Ising model on the checkerboard lattice: how to share the energy among clusters

The infinite checkerboard lattice consists of the integer points (x, y) with x + y odd, with metric R² = x² + y². Only symmetries that also keep the grid of points with x and y both even count. Each site has a spin σ = ±1, and H = Σ J σᵢσⱼ − Σ h σᵢ, counting each pair once, with couplings labelled by symmetry class.

class | R² | example | pairs per site
1 | 2 | (1,0) to (0,1) | 2
2 | 4 | (−1,0) to (1,0) | 1
3 | 8 | (−1,0) to (1,2) | 2

Bound the ground-state energy per site, E₀, for (J₁, J₂, J₃, h) = (5, 1, 3, 7), (4, 3, 1, 3) and (3, −1, 1, 5).

With spatial averages M = ⟨σ⟩ and C = ⟨σᵢσⱼ⟩, the energy per site is E = 2J₁C₁ + J₂C₂ + 2J₃C₃ − hM. If a cluster's energy ε averages to E over its symmetry images, then E₀ ≥ min ε. Equal shares divide each coefficient by the number of such terms in the cluster. Optimized shares, from a linear program, move weight between terms that are congruent under the lattice's symmetries. Consistent marginals also allow differences of congruent products that are not in H, which average to zero too. Every bound is checked exactly on all states. The clusters need not be nested, and a site's letter also stands for its value.

sites | cluster | terms in M, C₁, C₂, C₃ | states up to symmetry
5 | a (0,−1), b (2,−1), c (1,0), d (0,1), e (2,1) | 5, 4, 2, 2 | 14
8 | a (0,−1), b (−1,0), c (1,0), d (0,1), e (2,1), f (1,2), g (3,2), k (2,3) | 8, 10, 4, 4 | 76
9 | a (1,−2), b (0,−1), c (2,−1), d (−1,0), e (1,0), f (3,0), g (0,1), k (2,1), l (1,2) | 9, 12, 4, 6 | 168
12 | a (0,−1), b (2,−1), c (−1,0), d (1,0), e (3,0), f (0,1), g (2,1), k (−1,2), l (1,2), m (3,2), o (0,3), p (2,3) | 12, 16, 8, 8 | 570

The 5-site cluster can be checked by hand. The table below lists its states up to symmetry, with their sums of the terms in M, C₁, C₂, C₃, and their energies.
For (5, 1, 3, 7), equal shares for (M, C₁, C₂, C₃) are (−7/5, 5/2, 1/2, 3), which gives ε₁ ≥ −42/5. Adding −(1/10)(a + b + d + e) + (2/5)c, which averages to 0, gives ε₁′ ≥ −8.
For (4, 3, 1, 3), equal shares are (−3/5, 2, 3/2, 1), which gives ε₂ ≥ −28/5. Adding −(1/15)(a + b + d + e) + (4/15)c, which averages to 0, gives ε₂′ ≥ −16/3.
For (3, −1, 1, 5), equal shares are (−1, 3/2, −1/2, 1), which gives ε₃ ≥ −8. Adding (1/3)(a + b + d + e) − (4/3)c, which averages to 0, gives ε₃′ ≥ −16/3.

abcde | sums of its terms | 10ε₁ | ε₁′ | 10ε₂ | 3ε₂′ | 2ε₃ | 3ε₃′
+++++ | 5, 4, 2, 2 | 100 | 10 | 100 | 30 | 4 | 6
++++− | 3, 2, 0, 0 | 8 | 1 | 22 | 7 | 0 | −2
+++−− | 1, 0, −2, −2 | −84 | −8 | −56 | −16 | −4 | −10
++−++ | 3, −4, 2, 2 | −72 | −8 | −48 | −16 | −16 | −16
++−+− | 1, −2, 0, 0 | −64 | −7 | −46 | −15 | −8 | −6
++−−− | −1, 0, −2, −2 | −56 | −6 | −44 | −14 | 0 | 4
+−++− | 1, 0, 2, −2 | −64 | −6 | 4 | 2 | −8 | −16
+−+−+ | 1, 0, −2, 2 | 36 | 4 | −16 | −4 | 4 | 2
+−+−− | −1, −2, 0, 0 | −36 | −3 | −34 | −9 | −4 | −12
+−−+− | −1, 0, 2, −2 | −36 | −4 | 16 | 4 | −4 | −2
+−−−+ | −1, 0, −2, 2 | 64 | 6 | −4 | −2 | 8 | 16
+−−−− | −3, 2, 0, 0 | 92 | 9 | 58 | 17 | 12 | 20
−−+−− | −3, −4, 2, 2 | 12 | 2 | −12 | −2 | −4 | −14
−−−−− | −5, 4, 2, 2 | 240 | 24 | 160 | 48 | 24 | 36

For (5, 1, 3, 7), take σ = −1 only where y ≡ 0 mod 3 (6-site cell). Its moments (M, C₁, C₂, C₃) are (1/3, −1/3, 1/3, −1/3), so E₀ ≤ −22/3. The table gives a lowest state of each cluster under equal shares, and its lower bounds. Gaps, in brackets, are relative to the ordering energy (a uniformly random configuration’s energy minus this one’s), 22/3. Consistent marginals gain nothing over optimized shares on these clusters.

sites | lowest state | equal | optimized
5 | +++−− | −42/5 (15%) | −8 (9.1%)
8 | +−−+−++− | −11 (50%) | −22/3
9 | +++−+−−−+ | −70/9 (6.1%) | −22/3
12 | +++−+−−+−+++ | −28/3 (27%) | −22/3

So E₀ = −22/3. On 5 sites equal shares pick +++−−, which, averaged over the cluster's symmetries, gives ⟨c⟩ = 1 but ⟨a⟩ = 0, although these are congruent.

For (4, 3, 1, 3), take σ = −1 only at (1,0), (0,1), (2,1), (1,2), with periods (4,0), (0,4) (8-site 2×2 cell). Its moments are (0, 0, −1, −1), so E₀ ≤ −5. Gaps, in brackets, are relative to the ordering energy, 5. Consistent marginals gain nothing over optimized shares on these clusters.

sites | lowest state | equal | optimized
5 | +++−− | −28/5 (12%) | −16/3 (6.7%)
8 | +−+−−+−+ | −33/5 (32%) | −5
9 | +−−+−+++− | −20/3 (33%) | −5
12 | +++−+−−+−+++ | −6 (20%) | −5

So E₀ = −5.

For (3, −1, 1, 5), take σ = −1 only where x ≡ 0 mod 2 (2-site cell). Its moments are (0, −1, 1, 1), so E₀ ≤ −5. Gaps, in brackets, are relative to the ordering energy, 5. Consistent marginals gain nothing over optimized shares on these clusters.

sites | lowest state | equal | optimized
5 | ++−++ | −8 (60%) | −16/3 (6.7%)
8 | +−−+−++− | −33/5 (32%) | −5
9 | +−−+++−−+ | −50/9 (11%) | −5
12 | ++−−−+++++−− | −16/3 (6.7%) | −5

So E₀ = −5.

The linear programs for the two largest clusters took 0.07 s on 9 sites and 0.2 s on 12 sites.